Closed-walk bounds for the Γ-matrix Kitaev model on the kagome lattice with centred hexagons, K = (3, 1)

Eight-level systems, each with seven anticommuting Hermitian matrices Γ that square to 1, sit on the infinite kagome lattice with centred hexagons. Its 2D cell has four sites (A1 to A3, B), and A2(0,1) is A2 shifted by (0,1) cells. Each cell's twelve bonds form two symmetry classes:
class 1, K₁ = 3: A1–A2, A1–A2(0,1), A1–A3, A1–A3(−1,1), A2–A3, A2–A3(−1,0) (making a connected net)
class 2, K₂ = 1: A1–B, A1–B(−1,0), A2–B(−1,0), A2–B(0,−1), A3–B, A3–B(0,−1) (spokes, making a connected net)
A site uses a different Γ for each of its bonds in H = Σ K ΓᵢΓⱼ. Bound the ground-state energy per site, e, without assuming a flux sector.

Bounds are rounded outwards (lower ones down, upper ones up), and any percentage after “over” down. Gaps come from the printed bounds.

Kitaev's mapping turns H into free Majorana fermions with conserved bond signs uᵢⱼ = −uⱼᵢ = ±1. For the best signs, e = −⟨|ε|⟩/2, averaged over the eigenvalues ε of Mᵢⱼ = iKuᵢⱼ. Row sums show |ε| ≤ 14. The moments μₙ = ⟨εⁿ⟩ count closed walks, and odd loops cancel against their reverses. Let w₁, w₂ be the mean product of iu around these loops, from −1 (π flux) to 1:
w₁: A1–A3–B–A2(0,1), six squares a cell
w₂: A1–A2–A3–B, six squares a cell
With ΣK² = 38 at A1 and 6 at B,
  μ₂ = 30
  μ₄ = 1938 + 108w₁ + 108w₂
  μ₆ = 147744 + 16038w₁ + 14742w₂ + 10212v
where −1 ≤ v ≤ 1 averages the 60 further loops a cell that 6 steps can trace.

Cauchy–Schwarz gives e ≥ −√μ₂/2 ≥ −2.7387. An even polynomial that touches t = |ε| from above at 4 and 9 uses more:
  265680 + 26365t² − 230t⁴ + t⁶ − 158184t = (t − 4)²(t − 9)²(205 + 26t + t²) ≥ 0.
Averaging gives 158184⟨|ε|⟩ ≤ 758634 − 8802w₁ − 10098w₂ + 10212v, which is at most 787746, at w₁ = −1, w₂ = −1 and v = 1. So e ≥ −131291/52728 > −2.4900.

For a trial sector, take u = 1 along each bond as listed, but −1 on A1–A3(−1,1), A2–A3, A1–B and A2–B(0,−1), repeated in every cell. Then w₁ = −1 and w₂ = −1, and this sector has μ₄ = 1722 and μ₆ = 122640. Hölder's inequality gives e ≤ −√(μ₂³/μ₄)/2 ≤ −1.9798, and polynomials under |ε| of degree 8 and 60 give −2.2025 and −2.4020. An uncertified band sum is −2.4020.

Any even polynomial above |ε| on [0, 14] bounds e from below once every loop is given its worst flux. A linear program picks one of each degree, and Sturm's theorem checks it. The last two columns describe the uncertified optimum, and like the gap they use the loop relations.
degree | loop types | e ≥ | with loop relations | relative gap to −2.4020 | touches at t | w₁, w₂
2 | 0 | −2.7387 | −2.7387 | 14% | 5.5 | –
4 | 2 | −2.6327 | −2.6327 | 9.6% | 5.0, 14.0 | −1, −1
6 | 11 | −2.4869 | −2.4670 | 2.7% | 3.4, 8.6 | −1, −1
8 | 77 | −2.4869 | −2.4509 | 2.0% | 3.2, 8.4, 14.0 | −1, −1
The 1145 loop relations at degree 8 are among the linear inequalities that follow when two loops' signs fix that of a third.

The best lower bound is the table's entry for degree 8 with loop relations, from a separate polynomial that isn't printed. So −2.4509 ≤ e ≤ −2.4020. At degree 8 with the loop relations, w₁ ≥ 0.33 would force e ≥ −2.4017, so over 33% of those squares have π flux; and w₂ ≥ −0.07 would force e ≥ −2.4017, so over 53% of those squares have π flux. The 0.0489 between the bounds is too wide for this energy argument to fix the sign of w₁.